Weighted clusters for the spin-1 bilinear-biquadratic model on the doubly decorated diamond lattice, J = (1, 1), b = 1.5

Spins 1 sit on the infinite diamond lattice with two extra sites in a row on every bond. Its 3D cell has ten sites (A1, A2, B1 to B8), and B3(0,−1,0) is B3 shifted by (0,−1,0) cells. Each cell's twelve bonds form two symmetry classes:
class 1, J₁ = 1: A1–B1, A1–B2, A1–B5, A1–B7, A2–B3(0,−1,0), A2–B4, A2–B6, A2–B8 (making four-arm stars)
class 2, J₂ = 1: B1–B3, B2–B4, B5–B6(1,0,0), B7–B8(0,0,−1) (making dimers)
H = Σ J [Sᵢ·Sⱼ + b (Sᵢ·Sⱼ)²] counts each bond once, with b = 1.5 and ħ = 1. Bound the ground-state energy per site, e.

Bounds are rounded outwards (lower ones down, upper ones up). Gaps and percentages come from the printed numbers.

Let c₁, c₂ be the means of ⟨S·S⟩ over each class and q₁, q₂ those of ⟨(S·S)²⟩ over each class. Then e = 0.8 c₁ + 0.4 c₂ + 1.2 q₁ + 0.6 q₂. One bond has S·S = −2, −1, 1 at total spin 0, 1, 2, with levels 4, 0.5, 2.5. Term by term, e ≥ (6/5) × 0.5 = 0.6000.

Any state bounds e from above. These repeat a unit along the given cell vectors, perhaps with commuting or disjoint gates on top, so that interval arithmetic can evaluate them on the infinite lattice.
optimized unit | repeated by | e ≤
ten unentangled spins | (1,0,0) (0,1,0) (0,0,1) | 1.8 + 10⁻⁶
two 10-site clusters | (1,0,0) (0,1,2) (0,1,0) | 1.2748
two 10-site clusters joined by three 3-site and two 2-site gates | (1,0,0) (1,−1,1) (0,1,1) | 1.1895

For Anderson's cluster bound, spread one cell's total couplings, 8 for c₁, 4 for c₂, 12 for q₁ and 6 for q₂, over the matching terms in a cluster, to make an operator W. Averaged over its symmetry copies, ⟨W⟩ = 10e in the ground state, so e ≥ λ/10 for its lowest eigenvalue λ. The weights can be tuned, and other terms added with weights that cancel over equivalent places, since neither changes that average. These are four of 10 clusters tried with tuned weights, each the best trade-off of bound and simplicity in its size range:
I, a class-2 bond with its two neighbours: B1, B3, A1, A2(0,1,0)
II, A1 with its four neighbours and two further sites: A1, B1, B3, A2(0,1,0), B2, B5, B7
III, A1 with its four neighbours and three further sites: A1, B1, B2, B5, B7, B4, B6(1,0,0), B8(0,0,−1)
IV, A1 with its four neighbours and four further sites: A1, B1, B2, B5, B7, B3, B4, B6(1,0,0), B8(0,0,−1)

The table has certified lower bounds on e, with the number of free weights in brackets. The gap is from a row's best bound to the best trial state's energy, relative to 1.2105, that state's depth below the infinite-temperature energy 2.4.
cluster | sites | bonds by class | equal weights | tuned weights | added pair terms | added four-site terms | gap | seconds
I | 4 | 2+1 | 0.8510 | none free | none free | none free | 28% | <0.1
II | 7 | 5+1 | 0.9780 | 1.0775 (4) | 1.0946 (8) | 1.0955 (10) | 7.8% | 0.6
III | 8 | 4+3 | 1.1020 | 1.1050 (2) | 1.1084 (6) | 1.1116 (23) | 6.4% | 1
IV | 9 | 4+4 | 1.1129 | none free | none free | not run | 6.3% | 0.3

Number the sites of IV from 1 to 9. Equal weights put 2 for c₁ on 1–2, 1–3, 1–4, 1–5; 1 for c₂ on 2–6, 3–7, 4–8, 5–9; 3 for q₁ on 1–2, 1–3, 1–4, 1–5; 1.5 for q₂ on 2–6, 3–7, 4–8, 5–9. For total Sᶻ = 0, 1, 2, 3, 4, W's lowest levels are 11.1292, 11.1292, 11.3647, 11.3647, 12.7052, and no other sector goes below the least of them. Interval Cholesky factorization proves W ≥ 11.1291, so e ≥ 1.1129.

So 1.1129 ≤ e ≤ 1.1895, which is 0.6105 to 0.6871 below the unentangled state's 1.8. Diagonalizing 10 sites with periods (1,0,0) (0,1,0) (0,0,1) gives an uncertified 1.1245.
uncertified mean | optimum of cluster IV | best trial state | difference × coefficient in e
c₁ | −0.4597 | −0.3884 | 0.0570
c₂ | −0.9052 | −0.8982 | 0.0028
q₁ | 1.0338 | 1.0472 | 0.0161
q₂ | 1.0035 | 1.0047 | 0.0007
The last column adds up to 0.0766, which is cluster IV's gap.

Retuning cluster III, without added terms, at other values of b gives these bounds, beside its uncertified means:
b | e ≥ | c₁ | c₂ | q₁ | q₂
0 | −1.6049 | −1.19 | −1.63 | 2.20 | 2.97
0.5 | −0.2800 | −0.96 | −1.05 | 1.65 | 1.22
1 | 0.4866 | −0.57 | −0.92 | 1.12 | 1.02
2 | 1.7140 | −0.43 | −0.92 | 1.02 | 1.00
2.5 | 2.3193 | −0.42 | −0.93 | 1.01 | 1.00
3.5 | 3.5256 | −0.40 | −0.93 | 1.01 | 1.00
Used as a trial state at another b, the original ground state has energy e + (0.8 q₁ + 0.4 q₂)(b − 1.5), which can't be below that row's bound. Since e ≤ 1.1895, b = 1 gives 0.8 q₁ + 0.4 q₂ ≤ (0.4866 − 1.1895)/(−0.5) ≤ 1.406.